Do 5dπ and 6hσ cross in LiHe⁴⁺?

An electron in ℝ³ has H = −½Δ − 3/r_A − 2/r_B in atomic units, with A and B fixed R apart. In ξ = (r_A+r_B)/R and η = (r_B−r_A)/R, the level 5dπ has axial angular momentum m = 1, 2 nodes in ξ and one node in η, and 6hσ has m = 0, no node in ξ and 5 nodes in η (the names are those of the united atom). Are their energies E(R) ever equal?

Bounds are rounded outwards (lower ones down, upper ones up). The column "apart by at least" and the percentage come from the printed bounds.

5dπ starts from charge 5's 5d as −1/2 − (2/175)R². 4pπ and 5dπ never cross, so at large R they end at −9/32 (n = 4 on A) and −9/50 (n = 5 on A), 5dπ with parabolic numbers n₁ = 2, n₂ = 1. There it is about −9/50 − 2/R + 5/R².
6hσ starts from charge 5's 6h as −25/72 − 0.001079R². The levels 1sσ, 2pσ, … differ only in η nodes and never cross. At large R the first 5 go to A's n = 1 to 3 and B's n = 1 to 2, so 6hσ ends at −9/32 on A, with n = 4 and parabolic numbers n₁ = 0, n₂ = 3. There it is about −9/32 − 2/R − 12/R².
These series put 5dπ lower at small R and 6hσ lower at large R.

With E = −2p²/R², 2r_Ar_B(H−E) is the sum of X = −∂(ξ²−1)∂ + m²/(ξ²−1) + p²(ξ²−1) − 5Rξ on ξ > 1 and Y = −∂(1−η²)∂ + m²/(1−η²) + p²(1−η²) − Rη on |η| < 1. 5dπ pairs X's third eigenvalue α with Y's second β, and 6hσ the lowest with the sixth. As α + β grows with p and vanishes at the level, a level is above a trial energy exactly when its α + β > 0 there. On Laguerre and Legendre series, X and Y are diagonal plus a sum of squares. Dropping the squares beyond a cut gives exact floors under α and β, and zeroing the coefficients beyond it gives ceilings.
At R = 5 and p = 2.25, 5dπ has α ≤ −11 and β ≤ 10, so α + β ≤ −1; 6hσ has α ≥ −31.2 and β ≥ 32.6, so α + β ≥ 1.4. So 5dπ < −2(2.25/5)² < 6hσ.
At R = 8 and p = 3.7, 5dπ has α ≥ −9 and β ≥ 15, so α + β ≥ 6; 6hσ has α ≤ −39.3 and β ≤ 37.3, so α + β ≤ −2. So 6hσ < −2(3.7/8)² < 5dπ.
Hence they cross between 5 and 8. At 8, cuts at N Laguerre and L Legendre terms give:
N | L | 6hσ | 5dπ | apart by at least | time
4 | 7 | [−0.565, −0.459] | [−0.370, −0.366] | 0.089 | 6 ms
4 | 9 | [−0.482, −0.477] | [−0.370, −0.366] | 0.107 | 6 ms

Bisecting [5, 8], with cuts that enclose each level to 1/30 of their difference before rounding:
R | 5dπ | 6hσ | lower | N, L (each the larger of the two levels')
6 | [−0.4068, −0.4066] | [−0.4032, −0.4031] | 5dπ | 5, 10
7 | [−0.387, −0.386] | [−0.439, −0.436] | 6hσ | 5, 9
6.5 | [−0.397, −0.396] | [−0.419, −0.418] | 6hσ | 5, 10
6.2 | [−0.4025, −0.4023] | [−0.4089, −0.4088] | 6hσ | 5, 10
6.1 | [−0.4045, −0.4044] | [−0.4060, −0.4059] | 6hσ | 5, 10
6.05 | [−0.4056, −0.4055] | [−0.4046, −0.4045] | 5dπ | 5, 10
6.08 | [−0.40493, −0.40491] | [−0.40537, −0.40535] | 6hσ | 5, 10
6.06 | [−0.40536, −0.40534] | [−0.40480, −0.40478] | 5dπ | 5, 10
A crossing lies in [6.06, 6.08], a range of 0.33%. The product RE falls as R grows, by the virial theorem, so the energy there is between 6.08×(−0.40492)/6.06 ≥ −0.4063 and 6.06×(−0.40534)/6.08 ≤ −0.4040, using long cuts for 5dπ's floor at 6.08 and its ceiling at 6.06.

There, uncertified, 5dπ has kinetic energy 0.275, ⟨ξ⟩ = 2.06 and ⟨η⟩ = −0.15 in its eigenfunctions of X and Y, and 6hσ has 0.578, 1.79 and −0.05, so the slopes differ by 0.303/6.06 ≈ 0.050.

Since RE falls, on a stretch [x, y] the difference 5dπ − 6hσ is at least (y × 5dπ's floor at y − x × 6hσ's ceiling at x)/y:
on [10.5, 15], (10.5×0.54 − 15×0.3)/15 ≥ 0.0780;
on [8, 10.5], (8×0.47 − 10.5×0.34)/10.5 ≥ 0.0180.
That excludes a crossing from 8 to 15.